A ring of 20 squares around 1/4 of a flux quantum

A B C D ·
E F ○ G H
I J ○ K L
M N O P ·
Q R S T ·

A flux f = 1/4 threads the hole ○, and the lettered unit squares are field-free, with Neumann walls. Bound the lowest eigenvalue λ₁ of the continuum magnetic Laplacian.

Bounds, including those on the difference between two levels, are rounded outwards (lower ones down, upper ones up). Gaps and that difference come from the printed bounds.

For an upper bound, let ψ have constant modulus, and let its phase change only across the strips from the hole to the outside: C of length 1; EF, GH, IJ, KL and OS of length 2. They add like resistors, to Σ1/length = 7/2, so λ₁ ≤ (π/2)²/(20×7/2) ≤ 0.0353.

From below, split ψ into its means on the squares and a remainder, which costs at least π². That gives 1/λ₁ ≤ 1/a + 1/π², where a is the lowest level of the squares' graph Laplacian, with the phase π/2 on NO and RS. Less 0.0154, that matrix has these Gaussian pivots:

square | neighbours | diagonal | pivot
A | B E | 1.9846 | 1.985
B | A C F | 2.9846 | 2.481
C | B D | 1.9846 | 1.581
D | C G | 1.9846 | 1.352
E | A F I | 2.9846 | 2.340
F | B E J | 2.9846 | 1.732
G | D H K | 2.9846 | 2.208
H | G L | 1.9846 | 1.532
I | E J M | 2.9846 | 2.377
J | F I N | 2.9846 | 1.657
K | G L P | 2.9846 | 2.387
L | H K | 1.9846 | 0.620
M | I N Q | 2.9846 | 2.366
N | J M O R | 3.9846 | 2.602
O | N P S | 2.9846 | 2.600
P | K O T | 2.9846 | 1.688
Q | M R | 1.9846 | 1.411
R | N Q S | 2.9846 | 1.400
S | O R T | 2.9846 | 1.342
T | P S | 1.9846 | 0.00012

All 20 are positive, so a > 0.0154 and λ₁ ≥ 0.0153. On Crouzeix–Raviart triangles of diameter h:

h | edges | Liu's bound | linear Ritz | gap/Ritz | time
1 | 133 | 0.0169 | 0.0213 | 21% | 10 ms
1/2 | 506 | 0.0180 | 0.0198 | 9.1% | 20 ms
1/4 | 1972 | 0.01852 | 0.01921 | 3.6% | 50 ms
1/8 | 7784 | 0.01872 | 0.01900 | 1.5% | 0.2 s

Given Liu's bound on a higher level, Lehmann–Goerisch with quartic elements encloses two.

f | graph bound | given | λ₁ | λ₂ | strips' bound
1/10 | 0.00251 | λ₃ ≥ 0.364 | 0.003077 to 0.003078 | 0.2434 to 0.2435 | π²/1750 ≤ 0.00564
1/5 | 0.00994 | λ₃ ≥ 0.412 | 0.01218 to 0.01219 | 0.2009 to 0.2010 | 2π²/875 ≤ 0.0226
1/4 | 0.0153 | λ₃ ≥ 0.436 | 0.01885 to 0.01886 | 0.1800 to 0.1802 | π²/280 ≤ 0.0353
3/10 | 0.0217 | λ₃ ≥ 0.459 | 0.02677 to 0.02678 | 0.1602 to 0.1603 | 9π²/1750 ≤ 0.0508
2/5 | 0.0362 | λ₃ ≥ 0.497 | 0.04490 to 0.04491 | 0.1259 to 0.1260 | 8π²/875 ≤ 0.0903
9/20 | 0.0425 | λ₃ ≥ 0.508 | 0.05297 to 0.05298 | 0.1138 to 0.1139 | 81π²/7000 ≤ 0.115
1/2 | 0.0451 | λ₃ ≥ 0.512 | 0.05653 to 0.05654 | 0.1088 to 0.1089 | π²/70 ≤ 0.141

At f = 1/2 they avoid crossing by 0.0522 to 0.0524, and the lower quartic state has these probabilities, in percent and uncertified:

4.7 3.2 0.8 0.1   ·
5.7 5.0   ○ 0.9 1.4
7.1 6.8   ○ 2.7 2.2
8.2 7.8 6.8 5.3   ·
8.7 8.3 7.5 6.8   ·